Sturmian bounds for H₇⁶⁺ as a piece of the square lattice

Nuclei 1–7, each of charge 1, are fixed in the xy plane at (0,1), (1,0), (1,1), (1,2), (2,2), (2,3) and (3,2), in units of 0.8. An electron in ℝ³, at distances r₁, …, r₇ from them, has H = −½Δ − 1/r₁ − … − 1/r₇ in atomic units. We enclose its ground energy E.

Bounds are rounded outwards (lower ones down, upper ones up), and the ratios Mv/v up for E's lower bound and down for its upper one. Gaps and percentages of −E come from the printed bounds.

The point group C₂v makes the sites within {1,6}, {2,7} and {3,5} equivalent. The table gives the distances Rᵢⱼ, the potential of the other charges Zⱼ, and ⟨H⟩ (rounded up) in each nucleus's own 1s orbital. Distances, overlaps and matrices are shown rounded, but used unrounded.
site | to 1 | to 2 | to 3 | to 4 | to 5 | to 6 | to 7 | Σ Zⱼ/Rᵢⱼ | 1s energy
1 | 0 | 1.13 | 0.8 | 1.13 | 1.79 | 2.26 | 2.53 | 4.41 | −3.99
2 | 1.13 | 0 | 0.8 | 1.6 | 1.79 | 2.53 | 2.26 | 4.16 | −3.87
3 | 0.8 | 0.8 | 0 | 0.8 | 1.13 | 1.79 | 1.79 | 5.75 | −4.60
4 | 1.13 | 1.6 | 0.8 | 0 | 0.8 | 1.13 | 1.6 | 5.52 | −4.58
Site 3 gives E ≤ −4.60, and merging all 7 units of charge gives E ≥ −24.5.

In the inner product of −½Δ + k²/2, k/rᵢ = Σₙ Pᵢₙ/n, where Pᵢₙ projects on the n² Sturmians of shell n about site i (hydrogen orbitals, all with exponent k). So H ≥ −k²/2 exactly when K = Σ ZᵢPᵢₙ/n is at most k (Birman–Schwinger). Past shell N, replacing 1/n by 1/(N+1) raises K and gives a lower bound on E, while replacing it by 0 gives an upper bound. As Σₙ Pᵢₙ = 1, either leaves a finite matrix.

For N = 1, K ≤ 3.5 + ½Σ ZᵢPᵢ₁, and that sum's nonzero eigenvalues are those of Mᵢⱼ = S(Rᵢⱼ)Zⱼ, with the overlap S(R) = (1+kR)e^(−kR). For a positive v, the top one lies between the least and greatest (Mv)ᵢ/vᵢ (Collatz–Wielandt). At k = 4.25, S(0.8) = 0.147, S(1.13) = 0.047, S(1.6) = 0.0087, S(1.79) = 0.0043, S(2.26) = 0.00071 and the rest are under 0.0005. Here are M, with its columns summed over equivalent sites, and a v:
M | 1,6 | 2,7 | 3,5 | 4 | v | Mv/v
1 | 1.001 | 0.048 | 0.151 | 0.047 | 1 | 1.247
2 | 0.048 | 1.001 | 0.151 | 0.009 | 1 | 1.209
3 | 0.151 | 0.151 | 1.047 | 0.147 | 1 | 1.497
4 | 0.095 | 0.017 | 0.294 | 1 | 1 | 1.406
So K ≤ 3.5 + 1.497/2 ≤ 4.25, and E ≥ −9.03125.
For the upper bound, K ≥ Σ ZᵢPᵢ₁. At k = 2.35, S(0.8) = 0.439, S(1.13) = 0.256, S(1.6) = 0.111, S(1.79) = 0.078, S(2.26) = 0.031 and S(2.53) = 0.018. Here are M, with its columns summed over equivalent sites, and a v:
M | 1,6 | 2,7 | 3,5 | 4 | v | Mv/v
1 | 1.031 | 0.274 | 0.517 | 0.256 | 7 | 2.371
2 | 0.274 | 1.031 | 0.517 | 0.111 | 6 | 2.397
3 | 0.517 | 0.517 | 1.256 | 0.439 | 10 | 2.368
4 | 0.512 | 0.222 | 0.879 | 1 | 10 | 2.370
So K reaches 2.368 ≥ 2.35, and E ≤ −2.76125.

More shells, with k tuned, give these bounds in interval arithmetic. Only functions invariant under C₂v are needed, as the ground state is positive.
N | functions | tail 7/(N+1) | lower | upper | gap/(−E) | time
1 | 4 | 7/2 | −8.78 | −2.78 | 102% | 20 ms
2 | 15 | 7/3 | −6.47 | −4.27 | 37% | 10 ms
3 | 37 | 7/4 | −6.04 | −5.25 | 13% | 20 ms
4 | 73 | 7/5 | −5.95 | −5.69 | 4.4% | 20 ms
6 | 202 | 1 | −5.909 | −5.867 | 0.71% | 50 ms
8 | 430 | 7/9 | −5.903 | −5.888 | 0.25% | 0.2 s
12 | 1295 | 7/13 | −5.8996 | −5.8952 | 0.075% | 1.5 s
14 | 1988 | 7/15 | −5.8991 | −5.8961 | 0.051% | 3.8 s
From N = 8 to 14 the gap falls like N^−2.9. The upper bound passes site 3's −4.60 by N = 3. An uncertified Ritz calculation in 337 Gaussians gives −5.8978.

A cut only misprices the weight beyond it. Here, uncertified, are the N = 14 trial state's weights ⟨Pᵢₙ⟩ in percent, the Gaussians' ⟨1/rᵢ⟩ = −∂E/∂Zᵢ, and the same derivative of the N = 2 lower bound.
site | n=1 | 2 | 3 | 4 | 5 | n>5 | ⟨1/rᵢ⟩ | at N=2
1 | 9.5 | 26.4 | 32.7 | 18.8 | 7.4 | 5.2 | 0.890 | 1.17
2 | 5.9 | 20.1 | 32.3 | 24.3 | 10.6 | 6.8 | 0.789 | 1.07
3 | 36.0 | 36.1 | 19.6 | 5.9 | 1.2 | 1.2 | 1.37 | 1.62
4 | 38.7 | 42.4 | 15.2 | 2.3 | 0.7 | 0.7 | 1.45 | 1.63
So ⟨−½Δ⟩ ≈ −5.898 + 2×0.890 + 2×0.789 + 2×1.37 + 1.45 ≈ 1.7. Cutting only some sites from 8 shells to 2 drops the lower bound from −5.903 to −6.135 for {2,7} (3.9% of −E), −6.074 for {1,6} (2.9%), −5.949 for {3,5} (0.78%) and −5.914 for {4} (0.19%).

Taking one nucleus away, with the others fixed, releases its repulsion less the rise in E:
removed | N | new E | repulsion lost | net energy released
1 | 9 | [−5.1271, −5.1190] | [4.4140, 4.4141] | [3.633, 3.646]
2 | 9 | [−5.1947, −5.1870] | [4.1551, 4.1552] | [3.443, 3.454]
3 | 9 | [−4.7800, −4.7702] | [5.7519, 5.7520] | [4.623, 4.636]
4 | 15 | [−4.6379, −4.6354] | [5.5177, 5.5178] | [4.2540, 4.2596]
Losing nucleus 3 provably releases most among these.